The spin of four strongly repelling electrons on a cuboctahedron

The 12 sites have one orbital each, and the 24 bonds are 1–2–3, 4–5, 6–7, 8–9–10, 11–12, 1–3, 1–4, 1–5, 2–6, 2–8, 3–9, 3–10, 4–6, 4–7, 5–10, 5–12, 6–8, 7–11, 7–12, 8–11, 9–11 and 10–12. The Hamiltonian is H = −t Σ hᵢⱼ + U Σ nᵢ↑nᵢ↓, where hᵢⱼ = Σσ (c†ᵢσ cⱼσ + h.c.) hops along a bond. Here t = 1, so energies are in units of t.

This finite Hubbard model holds four electrons, and E(S) is its lowest energy with total spin S. Which spin does the ground state have at large U, and from which U on can that be proved?

Each U that suffices for the proof is rounded up, as are bounds marked ≤. Ratios come from the printed numbers.

The one-electron levels are −4, −2 (three times), 0 (three times) and 2 (five times). The fully polarized state fills the lowest four, for an energy of −10.0000 at any U. Let T be the hopping, P project on states with no doubly occupied site, and Q = 1 − P. At U = ∞ only PTP is left.

S | multiplets in P | in Q | lowest of T | lowest of PTP
0 | 990 | 726 | −12.0000 | −10.0423
1 | 1485 | 660 | −12.0000 | −10.2462
2 | 495 | 0 | −10.0000 | −10.0000

The triplet wins at U = ∞, and since that state feels no repulsion, its energy E* ≈ −10.2462 is an upper bound at every U. For another spin, let γ be the height of PTP above E*, and κ the depth of T below E*, so that Q(H − E*)Q ≥ U − κ. With B = QTP, the Schur complement shows that this spin lies above E* once U > κ + ‖B(PTP − E*)⁻¹B†‖, and more crudely once U > κ + ‖B‖²/γ. For S = 0 the crude value is about 1.7538 + 29.68/0.2039. Keeping all of QHQ gives the exact U at which the spin passes E*. Each value is rounded up and verified (4.2 s in all), and covers every larger U. S = 2 has no states in Q, and stays above E*.

S | κ | γ | ‖B‖² | U that suffices: crude | with the resolvent | with all of QHQ
0 | 1.7538 | 0.2039 | 29.68 | 148 | 52.7 | 45.5

So the ground state is a triplet for every U ≥ 45.5. The crude test asks for 3.3 times that, and the resolvent for 1.16 times. The triplet's own energy is lower at finite U, and an upper bound found at one U holds for all smaller U. Using it in place of E* extends the proof a step at a time.

from U | E(1) ≤ | first other spin to reach it | proved down to U
45.5 | −10.4296 | 0 | 21.9
21.9 | −10.5983 | 0 | 13.9
13.9 | −10.7545 | 0 | 9.78
9.78 | −10.9014 | 0 | 7.26
7.26 | −11.0385 | 0 | 5.55
5.55 | −11.1659 | 0 | 4.32
4.32 | −11.2830 | 0 | 3.4
3.4 | −11.3891 | 0 | 2.7

Together these prove S = 1 for all U ≥ 2.7, where we stop. Uncertified values of E(S) − E*, for the spins that depend on U, are:

U | S = 0 | S = 1
1 | −1.479 | −1.528
2 | −1.265 | −1.345
5 | −0.846 | −0.969
10 | −0.497 | −0.645
20 | −0.213 | −0.380
50 | 0.017 | −0.168
100 | 0.107 | −0.087

Other electron numbers N < 12 go the same way, where no spin has over 2600 multiplets. Each other spin listed has no states in Q, and so stays above E* at every U.

N | E* | other S | κ | γ
2 | −7.4186 (S = 0) | 1 | −1.4186 | 1.4186
3 | −8.8681 (S = 1/2) | 3/2 | −0.8681 | 0.8681